Local-energy lower bounds in the triplet M = 0⁺ sector of charges −1, −1, +5/4 with masses 1, 1, 1 in a plane

Particles 1, 2 and 3 have charges −1, −1, +5/4 and masses 1, 1, 1, and move in a continuous plane, with 1/r potentials. The first two are identical, with spin ½. With ħ = 1,
H = p₁²/2 + p₂²/2 + p₃²/2 − 1.25/r₁ − 1.25/r₂ + 1/r₁₂,
where r₁ and r₂ are measured from particle 3 and p₃ = −p₁ − p₂.
The triplet M = 0⁺ sector has angular momentum 0, even parity under reflection and antisymmetry in the positions of 1 and 2. Its continuum starts at E∞ = −1.5625, the 1s energy of the pair (1, 3), whose reduced mass is 0.5. Bound the bottom E₁ of its spectrum from below without knowing any higher level, with gaps relative to the binding energy B = E∞ − E₁.

Bounds and the final range are rounded outwards (lower ends down, upper ends up). Gaps come from the printed numbers.

Barta's inequality. Exchange symmetry forces a node on r₁ = r₂. Take φ = N exp(−S) with N = (r₂² − r₁²), which needn't be normalizable. Writing ψ = φf gives ⟨H⟩ = ∫ |φ|² Σᵢ|∇ᵢf|²/(2mᵢ) + ⟨Hφ/φ⟩, so E₁ is at least the infimum of the local energy Hφ/φ = V + Σᵢ(ΔᵢS − |∇ᵢS|² + 2∇ᵢS·∇ᵢN/N)/(2mᵢ), as the kinetic energy annihilates N. The poles of the potential V cancel if S's slope in each distance is exactly that pair's reduced mass times its attraction, divided by ½ (in a plane) plus the order of N's zero where that pair meets, here 0.5 × 1.25/0.5 and −0.5 × 1/1.5. That gives S₀ = 1.25r₁ + 1.25r₂ − (1/3)r₁₂ and, with θᵢ the angle at particle i,
Hφ/φ = −233/72 + (5/12) cos θ₁ + (5/12) cos θ₂ − 1.5625 cos θ₃ + (5 + 2.5 cos θ₃)/(r₁ + r₂),
whose last term is positive and vanishes far out. The rest is least on a straight line, since a stationary triangle would need all three cosines' coefficients to share a strict sign. With particle 1, 2 or 3 in the middle it is −691/144, −691/144 or −121/144, so E₁ ≥ −691/144. Dropping the repulsion and p₃² gives −125/36, which is better. From above, 142 Hylleraas terms give E₁ ≤ −1.57702, which sets the scale B ≈ 0.01452.

Cubic corrections. Take S = S₀ + P/(ℓ² + r₁² + r₂²) with ℓ = 5, where the cubic P leaves those slopes unchanged wherever two particles meet. Hφ/φ is concave in P, so the best P solves a convex problem. Its terms were dropped one at a time, always the one least missed on a sample of triangles. The table admits them in the reverse order, and gives the best bound so far:
term added | E₁ ≥ | gap/B
(r₁³ + r₂³) | −3.13 | 110
(r₁ + r₂)(r₁r₂ − r₁₂²) | −2.111 | 37
r₁₂³ | −2.034 | 31
[r₁r₂(r₁ + r₂ − r₁₂) + r₁₂(r₁² + r₂²)/2] | −2.016 | 30
(r₁² + r₂²) | −2.016 | 30
r₁₂² | −1.997 | 29
With all the terms, ℓ = 0.4 gives −2.44, ℓ = 0.9 gives −2.282, ℓ = 2 gives −2.096 and ℓ = 10 gives −2.037.

Certificates. Clearing denominators turns Hφ/φ − E into a polynomial of degree 12, and its Bernstein coefficients are checked to be nonnegative on boxes of size and shape that cover all triangles, however large. With P's coefficients rounded, which can cost a little,
P = −1.4(r₁³ + r₂³) proves E₁ ≥ −3.2;
P = −0.64(r₁³ + r₂³) − 0.23(r₁ + r₂)(r₁r₂ − r₁₂²) proves E₁ ≥ −2.119;
P = −0.82(r₁³ + r₂³) − 0.092r₁₂³ − 0.31(r₁ + r₂)(r₁r₂ − r₁₂²) proves E₁ ≥ −2.042. On a few triangles, the local energy of S₀ compares as follows with that for the last P, whose three parts use the unrounded slopes:
r₁, r₂, r₁₂ | Hφ/φ for S₀ | S's three slopes | V | terms linear in S | quadratic term | Hφ/φ
2, 4, 2 | −3.55 | 0.971, 0.531, −0.193 | −0.44 | 0.64 | −1.86 | −1.66
2, 4, 6 | −0.42 | 1.11, 0.592, −0.0581 | −0.77 | −0.15 | −0.83 | −1.75
2, 10, 8 | −4.17 | 1.16, 0.244, −0.00887 | −0.6250 | 0.7818 | −1.7015 | −1.5447
2, 10, 12 | −0.63 | 1.31, 0.213, 0.0507 | −0.67 | 0.42 | −1.56 | −1.81
4, 6, 8 | −1.76 | 0.864, 0.409, 0.0814 | −0.396 | −0.228 | −0.910 | −1.534
8, 10, 2 | −4.38 | 0.743, 0.520, −0.221 | 0.22 | −0.08 | −1.31 | −1.17

What holds the cubic bound down at ℓ = 5. The dual optimum (uncertified) is a distribution over the triangles where Hφ/φ is least, here with r₁ ≤ r₂. Each row merges nearby triangles and shows the heaviest:
weight | r₁, r₂, r₁₂
44% | infinitely large, as ≈ 0 : 1.00 : 1.00 (flat)
39% | 8.7, 29.2, 37.2
17% | 0.59, 2.72, 2.13 (flat)
< 1% | all others

Higher degrees. Take S = S₀ + P/(ℓ² + r₁² + r₂²)ⁿ, with P of degree 2n + 1 and ℓ from a coarse scan:
n | coefficients | ℓ | E₁ ≥ | gap/B | seconds
1 | 6 | 5 | −1.997 | 29 | 0.4
2 | 23 | 10 | −1.597 | 1.4 | 3
3 | 55 | 10 | −1.58032 | 0.23 | 10
4 | 106 | 10 | −1.57809 | 0.074 | 40
So −1.57809 ≤ E₁ ≤ −1.57702. The binding energy lies between 0.01452 and 0.01559.